Using the spin of an open shell in a 2-RDM bound: 8 electrons in 6 orbitals of FeH(CO)⁻

FeH(CO)⁻, bent to 120°. Bond lengths in Å: Fe–H 1.60; Fe–C 1.84; C–O 1.15. We keep 8 electrons in 6 localized ROHF/def2-SVP orbitals of the triplet, and freeze the other 34. Filled in the mean field: 1 = d(Fe), 2 = d′(Fe), 3 = s(Fe) − p(C). Half filled: 4 = d′′(Fe), 5 = d′′′(Fe). Empty: 6 = s(Fe) − s(H) + p(C) − p(O).

H = Σ h_pq E_pq + ½ Σ (pq|rs)(E_pq E_rs − δ_qr E_ps), where E_pq = a_p†a_q + b_p†b_q, and a and b annihilate up and down electrons. Our bounds are for this finite model, defined by these rounded integrals, with h_pq = h_qp, (pq|rs) = (qp|rs) = (rs|pq) and all others zero. Repulsion integrals under 4 were replaced by their mean field. All energies are in millihartree.
h11 = −5060, h22 = −4705, h33 = −2533, h44 = −5132, h55 = −5089, h66 = −2027, h14 = 27, h23 = −739, h25 = 6, h26 = −591, h35 = −133, h36 = −330, h56 = 114
(11|11) = 884, (11|22) = 752, (11|33) = 361, (11|44) = 832, (11|55) = 835, (11|66) = 327, (22|22) = 754, (22|33) = 354, (22|44) = 777, (22|55) = 762, (22|66) = 318, (33|33) = 298, (33|44) = 366, (33|55) = 364, (33|66) = 290, (44|44) = 919, (44|55) = 862, (44|66) = 327, (55|55) = 905, (55|66) = 324, (66|66) = 380
(12|12) = 33, (13|13) = 6, (14|14) = 35, (15|15) = 30, (16|16) = 5, (23|23) = 36, (24|24) = 27, (25|25) = 33, (26|26) = 28, (34|34) = 8, (35|35) = 10, (36|36) = 61, (45|45) = 25, (46|46) = 4, (56|56) = 6
(11|14) = −5, (11|23) = 122, (11|25) = 5, (11|26) = 109, (11|35) = 28, (11|36) = 62, (11|56) = −18, (22|23) = 123, (22|26) = 112, (22|35) = 17, (22|36) = 61, (22|56) = −22, (33|23) = 33, (33|26) = 25, (33|36) = −10, (44|14) = −6, (44|23) = 128, (44|25) = −12, (44|26) = 117, (44|35) = 19, (44|36) = 66, (44|56) = −28, (55|14) = −21, (55|23) = 125, (55|26) = 113, (55|35) = 25, (55|36) = 67, (55|56) = −26, (66|23) = 36, (66|26) = 19, (66|36) = −71, (66|56) = 5
(12|13) = 8, (12|16) = 7, (12|24) = −5, (13|16) = 4, (14|25) = −8, (15|24) = 10, (15|34) = 4, (15|45) = 8, (23|26) = 29, (23|35) = 5, (23|36) = 6, (23|56) = −4, (24|34) = 7, (24|45) = 7, (24|46) = 6, (25|35) = 6, (25|56) = 6, (26|36) = 13, (26|56) = −5, (34|45) = 4, (34|46) = 5, (35|36) = 5, (35|56) = 4, (36|56) = −8

How cheaply can we narrow the window on the energy E of the lowest triplet, and how much comes from its spin alone? The variational 2-RDM (two-electron reduced density matrix) lower bound, or bootstrap, is a semidefinite program. Its unknowns are the one- and two-body moments (expectation values), and it minimizes ⟨H⟩ under conditions that the true state meets. The moments that it finds, the minimizer, need not be those of any state. They can be taken real, and averaged over spin rotations and the changes of orbitals' signs that leave H unchanged. For an open shell, averaging over rotations makes the program smaller but the bound weaker. We start with the sum rules ⟨N⟩ = 8, ⟨E_pq N⟩ = 8⟨E_pq⟩ and ⟨S²⟩ = 2, and with ⟨O†O⟩ ≥ 0 for every O that removes two electrons (the P condition), adds two (Q) or moves one (G). Our plan from the start is to take the state with Sz = S in place of the average over rotations. In the first step we compare that with some cheap conditions, and then we set a target for the gap. At each later step we try further conditions, going on to larger ones, up to a limit, if none gains much. We shortlist them by their results, and from that list keep the cheapest that meets the target, or else the cheapest that gains at least two thirds as much as the best.

For orbital 1, say, α1 = a1†a1, β1 = b1†b1, α1′ = 1 − α1, n1 = E11, m1 = 2 − n1, q1 = n1 − 1, S1 is its spin, and s1 and d1 project on single and double occupation. A configuration lists the number of electrons in each orbital. The upper bound comes from a trial state, here the lowest triplet eigenvector, at −18608.300. Its main configurations, with their weights rounded down, are 222110 91.0%, 112220 4.4%, 212120 1.9%, 122210 1.2%, 220112 0.76%, 221111 0.21%. Numbers are computed in floating point unless they are called proved. Proved bounds are rounded outwards. Unproved energies and gains can be off by 1 in their last digit, as we round them so that they add up. Working uses the printed numbers, an expectation value given without working uses the unrounded moments, and a 0 may be a small number rounded.

Step 1. P, Q and G give −18612.177, which leaves a gap of 3.877. We show a few of the moments, rounded, in units of 10⁻⁴. We mostly pick ones that differ a lot from the trial state's, or that a test below depends on.
moment | meaning | trial state | minimizer
d6 | orbital 6 doubly occupied | 89 | 156
m2 | holes in d′(Fe) | 667 | 919
m2n6 | holes in d′(Fe) times electrons in orbital 6 | 44 | 396
S1·S2 | spin correlation of d(Fe) and d′(Fe) | 113 | 152
S2·S3 | spin correlation of d′(Fe) and orbital 3 | 1 | 44
S3·S4 | spin correlation of orbital 3 and d′′(Fe) | 6 | 32
E63² | a pair from orbital 3 to orbital 6 | −1820 | −2151
Against the trial state, the minimizer changes the terms of H that move no electrons by +6.25. Among the others, it saves most on moving a pair from orbital 3 to orbital 6 (−2.01), then a pair from d′(Fe) to orbital 6 (−2.01), then an electron from d′(Fe) to orbital 6 (−1.57).

In this step we search separately for inequalities that involve the total spin, and reserve up to two numbered tests for them, even if other kinds of test promise more. To find the other numbered tests, we scan thousands of simple inequalities at the minimizer, and pick a few that it breaks, favouring short ones with a large estimated gain. For contrast, we sometimes add one that it meets.

(1) While orbital 3 holds one electron, the other orbitals have spin ½ or 3/2, to make 1 in all. Then S3·S = ½(S² + S3² − (S − S3)²) is 1 or −½. So S3·S ≤ s3.
⟨S3·S⟩ = ⟨¾ s3 + S1·S3 + S2·S3 + S3·S4 + S3·S5 + S3·S6⟩ = ¾(48) + 14 + 44 + 32 + 28 + (−10) = 144
⟨s3 − S3·S⟩ = 48 − 144 = −96, which is impossible. The trial state gives 1.1.

(2) Let T = S1 + S3, the spin of d(Fe) and orbital 3, and R = S − T. They must couple to spin 1, so T·S = ½(S² + T² − R²) is 0 if T² = 0, and otherwise has these ranges: T² = ¾, −½ to 1; T² = 2, −1 to 2. So 4 T² − 3 T·S ≥ 0.
⟨T²⟩ = ⟨¾ s1 + ¾ s3 + 2 S1·S3⟩ = ¾(801) + ¾(48) + 2(14) ≈ 665
⟨T·R⟩ = ⟨S1·S2 + S1·S4 + S1·S5 + S1·S6 + S2·S3 + S3·S4 + S3·S5 + S3·S6⟩ = 152 + 8 + 42 + 21 + 44 + 32 + 28 + (−10) = 317
With T·S = T² + T·R, ⟨4 T² − 3 T·S⟩ = ⟨T² − 3 T·R⟩ = 665 − 3(317) = −286, which is impossible. The trial state gives 27.2.

(3) W = 2 S4·S6 + S5·S6 vanishes unless orbital 6 has an unpaired electron. If only orbital 4 has one too, W ≥ −3/2, and if only 5 has, W ≥ −¾. If both have, W is ¾ in the quartet and −¾ ± ½√3 in the doublets. So, rounding down, W ≥ −(13/8) s6.
⟨(13/8) s6 + 2 S4·S6 + S5·S6⟩ = (13/8)(30) + 2(−49) + (−45) ≈ −94, which is impossible. The trial state gives 26.5.

Erdahl's T1 condition is ⟨O†O + OO†⟩ ≥ 0 for any sum O of products of three annihilators. The three-body terms cancel. T2 is like T1, but for products of a creator followed by two annihilators. Braces limit O to some orbitals. Three sets in braces give the orbitals for each of O's three factors. Doublet or quartet limits O to that spin. We can ask that a few orbitals have a positive reduced density matrix, with only the electron numbers and spins that the other orbitals can complete. Its higher moments are new unknowns, shared with any other condition on those orbitals. Three-positivity is ⟨O†O⟩ ≥ 0 for every O with terms of degree one and three, with the three-body moments as new unknowns.
A condition's cost is its number of Lagrange multipliers: one for an equation or inequality, and r(r + 1)/2 for each spin block with r rows, which makes 2034 for P, Q and G. Its least eigenvalue is that of its matrix at the current minimizer, in the moments' units, with a row for each distinct product of operators. Its gain is the rise in the bound when we add it and solve again. A density matrix has a row for each allowed state. Higher moments are chosen to make the least eigenvalue as large as possible, even where kept conditions share them.
Instead of averaging over rotations, we can take the member |ψ⟩ of the multiplet with Sz = S. Its up and down moments are then separate unknowns, the sum rules say that N↑ − 5, N↓ − 3 and S₊ = Σ a_p†b_p annihilate it, and each block has one change in Sz instead of one spin.
To search for good orbitals for a type of condition, we estimate the gains of many choices, solve with up to three of the most promising, and list the best. Other candidates may just take the orbitals of a numbered test. In all we solve with 16 conditions, and list 11.
condition | cost | least eigenvalue | gain
(2) alone | 1 | – | 0.228
(1) alone | 1 | – | 0.325
(1) for every choice of orbitals | 6 | – | 0.450
(2) for every choice of orbitals | 15 | – | 0.249
density matrix of {4,5,6} | 77 | −2.3 | 0.226
(3) for every choice of orbitals | 120 | – | 0.222
quartet T1 | 210 | −5.5 | 0.009
three-positivity on {2,3,6} | 1094 | −92 | 2.017
T2 on {1,3,4,5,6}†{6}{2,3,4,5,6} | 1245 | −71 | 1.339
quartet T2 on {2,3,4,5,6} | 1275 | −49 | 0.788
P, Q and G for Sz = S | 5772 | – | 3.140
Taking Sz = S gains most in this table, but we put a low cap on the others' cost. Adding all of T1 instead would gain 2.235 at a cost of 2695. As planned, we take Sz = S from now on, and the gap falls to 0.737. We set a target of 0.1.

Step 2. The unit is now 10⁻⁵.
moment | meaning | trial state | minimizer
m2n6 | holes in d′(Fe) times electrons in orbital 6 | 442 | 1459
m3n6 | holes in orbital 3 times electrons in orbital 6 | 3759 | 4232
q4n6 | excess electrons in d′′(Fe) times electrons in orbital 6 | 188 | 1070
α4 − β4 | spin density of d′′(Fe) | 94026 | 93538
α5 − β5 | spin density of d′′′(Fe) | 93288 | 92710

(4) The spin of d′(Fe) can couple to orbital 3 only while that holds one electron, and S2·S3 is −¾ in a singlet and ¼ in a triplet. So S2·S3 ≤ ¼ s3.
⟨¼ s3 − S2·S3⟩ = ¼(500) − 95 = 30, so it holds. The trial state gives 85.

(5) X = β2′ + α3′ − β6 takes integer values, so X(X − 1) ≥ 0.
⟨½X(X − 1)⟩ = ⟨β6 + β2′α3′ − β2′β6 − α3′β6⟩ = 1288 + 180 − 704 − 890 = −126, which is impossible. The trial state gives 166. Mixing in 126/292 ≈ 43% of the trial state would repair it, so alone it can close at most that much of the gap.

(6) This tests the amplitude for moving two electrons from orbital 3 and d′′(Fe) to d(Fe) and orbital 6 with the T2 operators u = b1†b3a6, v = b4†a3b6 and w = b4†a6b6, writing (u,v) for ⟨u†v + vu†⟩.
(u,u) = ⟨β1′β3α6 + β1β3′α6′⟩ = ⟨β3′ − β1′β3′ + β1′α6 − β3′α6⟩ = 1408 − 540 + 282 − 1192 = −42, which is already impossible
(v,v) = ⟨α3β4′β6 + α3′β4β6′⟩ = ⟨β6 + α3′β4 − α3′β6 − β4β6⟩ = 1288 + 225 − 890 − 640 = −17, which is already impossible
(w,w) = ⟨β4′α6β6 + β4α6′β6′⟩ = ⟨β4 − β4α6 − β4β6 + α6β6⟩ = 6385 − 507 − 640 + 1000 = 6238
(u,v) = 0
(u,w) = ⟨−b1†b6†b4b3⟩ = −979
(v,w) = ⟨−a6†a3β4 + a6†a3β6⟩ = −(−31) + 450 = 481
For O = 6u − 3v + w, (O,O) = 36(−42) + 9(−17) + 6238 − 36(0) + 12(−979) − 6(481) = −10061, which is impossible. The trial state gives 3304. So alone it can close at most 10061/13365 ≈ 75% of the gap.

T2′ extends T2 by letting each of its two squares add its own single annihilators, on any of the same orbitals, to O. Spin-resolved P, Q and G count only the part of O|ψ⟩ whose spin equals its Sz = M ≥ 0. With O′ = [S₊, O] and O″ = [S₊, O′], its squared norm is ⟨O†O⟩ − ⟨O′†O′⟩/(2M + 2) + ⟨O″†O″⟩/(2(2M + 2)(2M + 3)).
We solve with 16 conditions, and list 12.
condition | cost | least eigenvalue | gain
(6) alone | 1 | – | 0.030
(4) alone | 1 | – | 0.000
(5) alone | 1 | – | 0.013
(5) for every choice of orbitals | 60 | – | 0.013
T2 on {1,4}†{6}{3,6} | 78 | −281 | 0.043
T1 on {3,6}{3,6}{2,5,6} | 162 | −282 | 0.372
T2′ on {3,5} | 216 | −45 | 0.000
T1 on {1,2,3,6} | 620 | −258 | 0.336
spin-resolved Q | 906 | −134 | 0.049
spin-resolved P | 906 | 0 | 0.000
T2 on {2,3,6}†{2,6}{3,6} | 1020 | −267 | 0.136
spin-resolved G | 3960 | −331 | 0.151
We keep T1 on {3,6}{3,6}{2,5,6}, and the gap falls to 0.365.

Step 3. The unit is now 10⁻⁴.
moment | meaning | trial state | minimizer
m1n6 | holes in d(Fe) times electrons in orbital 6 | 19 | 95
m3n6 | holes in orbital 3 times electrons in orbital 6 | 376 | 406
α4 − β4 | spin density of d′′(Fe) | 9403 | 9371
α5 − β5 | spin density of d′′′(Fe) | 9329 | 9291
E32 | an electron from d′(Fe) to orbital 3 | −58 | −31

(7) This tests the amplitude for moving an electron from orbital 3 to orbital 6 with the T2 operators u = a3†b3b5, v = a3†b2b5, w = a2†b3b5 and x = a3†b5b6.
(u,u) = ⟨α3′β3β5 + α3β3′β5′⟩ = ⟨β3′ − α3′β3′ + α3′β5 − β3′β5⟩ = 18
(v,v) = ⟨β2α3′β5 + β2′α3β5′⟩ = ⟨β2′ − β2′α3′ − β2′β5 + α3′β5⟩ = 11
(w,w) = ⟨α2′β3β5 + α2β3′β5′⟩ = ⟨β3′ − α2′β3′ + α2′β5 − β3′β5⟩ = 84
(x,x) = ⟨α3′β5β6 + α3β5′β6′⟩ = ⟨1 − α3′ − β5 − β6 + α3′β5 + α3′β6 + β5β6⟩ = 9239
(u,v) = ⟨−b3†b2 + b3†b2α3′ + b3†b2β5⟩ = −11
(u,w) = ⟨a3†a2β3′ − a3†a2β5⟩ = −1
(u,x) = ⟨b6†b3 − b6†b3α3′ − b6†b3β5⟩ = −371
(v,w) = ⟨−a3†b3†b2a2⟩ = −19
(v,x) = ⟨b6†b2 − b6†b2α3′ − b6†b2β5⟩ = −92
(w,x) = ⟨a2†b6†b3a3⟩ = 10
For O = 20u + 17v + 4w + x, (O,O) = 400(18) + 289(11) + 16(84) + 9239 + 680(−11) + 160(−1) + 40(−371) + 136(−19) + 34(−92) + 8(10) = −7150, which is impossible. The trial state gives 4749. So alone it can close at most 7150/11899 ≈ 60% of the gap.

(8) This tests the amplitude for moving a pair from d′(Fe) to orbital 3 with the T1 operators u = a3b3b6, v = b3a6b6, w = a2b2b6 and x = b3b5a6.
(u,u) = ⟨α3β3β6 + α3′β3′β6′⟩ = ⟨β6 + α3′β3′ − α3′β6 − β3′β6⟩ = 122 + 89 − 87 − 118 = 6
(v,v) = ⟨β3α6β6 + β3′α6′β6′⟩ = ⟨β3′ − β3′α6 − β3′β6 + α6β6⟩ = 137 − 111 − 118 + 95 = 3
(w,w) = ⟨α2β2β6 + α2′β2′β6′⟩ = ⟨β6 + α2′β2′ − α2′β6 − β2′β6⟩ = 122 + 7 − 5 − 37 = 87
(x,x) = ⟨β3β5α6 + β3′β5′α6′⟩ = ⟨β3′ − β3′β5 − β3′α6 + β5α6⟩ = 137 − 55 − 111 + 45 = 16
(u,v) = ⟨a6†a3β3′ − a6†a3β6⟩ = 43 − 45 = −2
(u,w) = ⟨a3†b3†b2a2⟩ = 19
(u,x) = ⟨a6†b5†b6a3⟩ = 4
(v,w) = ⟨−a6†b3†b2a2⟩ = 10
(v,x) = ⟨b6†b5β3′ − b6†b5α6⟩ = 6 − 5 = 1
(w,x) = 0
For O = 4u + 3v − w − x, (O,O) = 16(6) + 9(3) + 87 + 16 + 24(−2) − 8(19) − 8(4) − 6(10) − 6(1) + 2(0) = −72, which is impossible. The trial state gives 55. So alone it can close at most 72/127 ≈ 57% of the gap.

We solve with 14 conditions, and list 11.
condition | cost | least eigenvalue | gain
(7) alone | 1 | – | 0.005
(8) alone | 1 | – | 0.018
(7) with any coefficients | 10 | −10 | 0.005
T2′ on {1,2} | 216 | 0.13 | 0.000
T1 on {2,6}{3,6}{2,3,5} | 400 | −11 | 0.150
T2 on {1}†{2,3,5}{2,3,5,6} | 504 | −16 | 0.033
T1 on {2,3,5,6} | 620 | −12 | 0.161
T1 on {1,2,3,6} | 620 | −4.8 | 0.043
spin-resolved P | 906 | 0 | 0.000
spin-resolved Q | 906 | −8.3 | 0.032
spin-resolved G | 3960 | −15 | 0.069
We keep T1 on {2,6}{3,6}{2,3,5}, and the gap falls to 0.215.

Step 4. The unit is now 10⁻⁵.
moment | meaning | trial state | minimizer
m1n6 | holes in d(Fe) times electrons in orbital 6 | 193 | 840
q4n6 | excess electrons in d′′(Fe) times electrons in orbital 6 | 188 | 706
α4 − β4 | spin density of d′′(Fe) | 94026 | 93775
α5 − β5 | spin density of d′′′(Fe) | 93288 | 92991
E62 | an electron from d′(Fe) to orbital 6 | −488 | −669
Against the trial state, the minimizer changes the terms of H that move no electrons by +0.604. Among the others, it saves most on moving an electron from d′(Fe) to orbital 6 (−0.147), then a pair from orbital 3 to orbital 6 (−0.111), then an electron from orbital 3 to orbital 6 (−0.109).

(9) This tests the amplitude for moving an electron from orbital 3 to d′′′(Fe) with the T1 operators u = b1b3b6, v = b3b4b6 and w = b1b5b6.
(u,u) = ⟨β1β3β6 + β1′β3′β6′⟩ = ⟨β6 + β1′β3′ − β1′β6 − β3′β6⟩ = 1182 + 413 − 433 − 1119 = 43
(v,v) = ⟨β3β4β6 + β3′β4′β6′⟩ = ⟨β3′ − β3′β4 − β3′β6 + β4β6⟩ = 1359 − 471 − 1119 + 349 = 118
(w,w) = ⟨β1β5β6 + β1′β5′β6′⟩ = ⟨β1′ − β1′β5 − β1′β6 + β5β6⟩ = 6115 − 4719 − 433 + 368 = 1331
(u,v) = ⟨b4†b1β3′ − b4†b1β6⟩ = 149 − 99 = 50
(u,w) = ⟨−b5†b3β1′ + b5†b3β6⟩ = −387 + 6 = −381
(v,w) = ⟨b1†b5†b4b3⟩ = 95
For O = 4u − 2v + w, (O,O) = 16(43) + 4(118) + 1331 − 16(50) + 8(−381) − 4(95) = −1737, which is impossible. The trial state gives 816. So alone it can close at most 1737/2553 ≈ 68% of the gap.

We solve with 15 conditions, and list 11.
condition | cost | least eigenvalue | gain
(9) alone | 1 | – | 0.015
(9) with any coefficients | 6 | −88 | 0.016
T1 on {6}{1,4}{3,5} | 176 | −126 | 0.018
T2′ on {1,2} | 216 | 1.3 | 0.000
density matrices of {1,3,5}, {2,3,6}, {2,5,6} and {3,5,6} | 464 | – | 0.080
T1 on {1,3,5,6} | 620 | −88 | 0.019
T2 on {2,3,5}†{1}{3,5,6} | 846 | −61 | 0.007
spin-resolved Q | 906 | −53 | 0.023
spin-resolved P | 906 | 0 | 0.000
T2 on {2,3,5,6}†{2,3,6}{2,3,6} | 2508 | −52 | 0.036
spin-resolved G | 3960 | −83 | 0.050
We keep the density matrices of {1,3,5}, {2,3,6}, {2,5,6} and {3,5,6}, and the gap falls to 0.135.

Step 5.
moment | meaning | trial state | minimizer
m1m3 | holes in d(Fe) times holes in orbital 3 | 234 | 639
m1n6 | holes in d(Fe) times electrons in orbital 6 | 193 | 720
α4 − β4 | spin density of d′′(Fe) | 94026 | 93785
α5 − β5 | spin density of d′′′(Fe) | 93288 | 93093
E63 | an electron from orbital 3 to orbital 6 | −4370 | −4396

(10) This tests the amplitude for moving an electron from d(Fe) to d′′(Fe) with the T2 operators u = a3†b1b5, v = a3†b1b3, w = a6†b1b6 and x = a3†b4b5.
(u,u) = ⟨β1α3′β5 + β1′α3β5′⟩ = ⟨β1′ − β1′α3′ − β1′β5 + α3′β5⟩ = 1190
(v,v) = ⟨β1α3′β3 + β1′α3β3′⟩ = ⟨α3′ − β1′α3′ + β1′β3′ − α3′β3′⟩ = 112
(w,w) = ⟨β1α6′β6 + β1′α6β6′⟩ = ⟨β6 + β1′α6 − β1′β6 − α6β6⟩ = 218
(x,x) = ⟨α3′β4β5 + α3β4′β5′⟩ = ⟨1 − α3′ − β4 − β5 + α3′β4 + α3′β5 + β4β5⟩ = 91209
(u,v) = ⟨−b5†b3β1′ + b5†b3α3′⟩ = −299
(u,w) = ⟨−a6†b5†b6a3⟩ = −50
(u,x) = ⟨−b4†b1 + b4†b1α3′ + b4†b1β5⟩ = −10801
(v,w) = ⟨−a3†b6†b3a6⟩ = −22
(v,x) = ⟨b4†b5†b3b1⟩ = 2065
(w,x) = 0
For O = 9u + 3v + 2w + x, (O,O) = 81(1190) + 9(112) + 4(218) + 91209 + 54(−299) + 36(−50) + 18(−10801) + 12(−22) + 6(2065) + 4(0) = −10759, which is impossible. The trial state gives 2696. So alone it can close at most 10759/13455 ≈ 80% of the gap.

(11) This tests the amplitude for moving two electrons from d′(Fe) and d′′(Fe) to d(Fe) and d′′′(Fe) with the T1 operators u = b1b3b6, v = b1b5b6 and w = b2b4b6.
(u,u) = ⟨β1β3β6 + β1′β3′β6′⟩ = ⟨β6 + β1′β3′ − β1′β6 − β3′β6⟩ = 1170 + 370 − 380 − 1103 = 57
(v,v) = ⟨β1β5β6 + β1′β5′β6′⟩ = ⟨β1′ − β1′β5 − β1′β6 + β5β6⟩ = 6054 − 4695 − 380 + 190 = 1169
(w,w) = ⟨β2β4β6 + β2′β4′β6′⟩ = ⟨β2′ − β2′β4 − β2′β6 + β4β6⟩ = 6753 − 4708 − 238 + 362 = 2169
(u,v) = ⟨−b5†b3β1′ + b5†b3β6⟩ = −302 + (−17) = −319
(u,w) = ⟨b2†b4†b3b1⟩ = 323
(v,w) = ⟨b1†b5†b4b2⟩ = −1617
For O = 5u + 5v + 3w, (O,O) = 25(57) + 25(1169) + 9(2169) + 50(−319) + 30(323) + 30(−1617) = −4599, which is impossible. The trial state gives 1741. So alone it can close at most 4599/6340 ≈ 73% of the gap.

We solve with 19 conditions, and list 12. From a long list like this one we also drop some at random, but never the best of all.
condition | cost | least eigenvalue | gain
(11) alone | 1 | – | 0.007
(10) alone | 1 | – | 0.006
density matrices of all pairs | 315 | – | 0.000
T1 on {6}{1,2}{3,4,5} | 384 | −79 | 0.007
density matrices of {1,2,3}, {1,2,4}, {1,2,5} and {1,2,6} | 464 | – | 0.002
spin-resolved P | 906 | 0 | 0.000
spin-resolved Q | 906 | −40 | 0.008
T2 on {3,6}†{1,4}{3,5,6} | 1488 | −133 | 0.013
T1 on {1,2}{2,3,5}{4,5,6} | 2162 | −100 | 0.031
T1 on {2,3,4,5,6} | 2660 | −89 | 0.049
spin-resolved G | 3960 | −120 | 0.022
T1 on {1,2,4}{1,5,6}{2,3,4,5,6} | 5454 | −181 | 0.076
We keep T1 on {2,3,4,5,6}, and the gap falls to 0.086.

That meets the target. All three spin-resolved conditions, in place of our additions, would leave 0.579. Leaving out each addition in turn would lose 0.000, 0.000, 0.060 and 0.049. So T1 on {2,6}{3,6}{2,3,5}, the costliest that the target can spare, could now be dropped, which would save 400 and leave a gap of 0.086. For comparison, P, Q and G for Sz = S would leave 0.075 with all of T1 at a cost of 8610, or 0.000 with all of T2′ at a cost of 109632.

For the conditions that we kept, the Lagrange multipliers write H as a constant plus terms with nonnegative expectation values (a sum-of-squares certificate, too long to print). Rounding them and the trial state, checking in exact arithmetic and rounding the result outwards proves −18608.387 ≤ E ≤ −18608.299.
Evaluating the certificate in the trial state shows where the remaining gap is, rounded so as to add up: 0.013 in Q, 0.036 in G, 0.007 in the density matrices of {1,3,5}, {2,3,6}, {2,5,6} and {3,5,6} and 0.030 in T1 on {2,3,4,5,6}. The other conditions have under 0.001 each.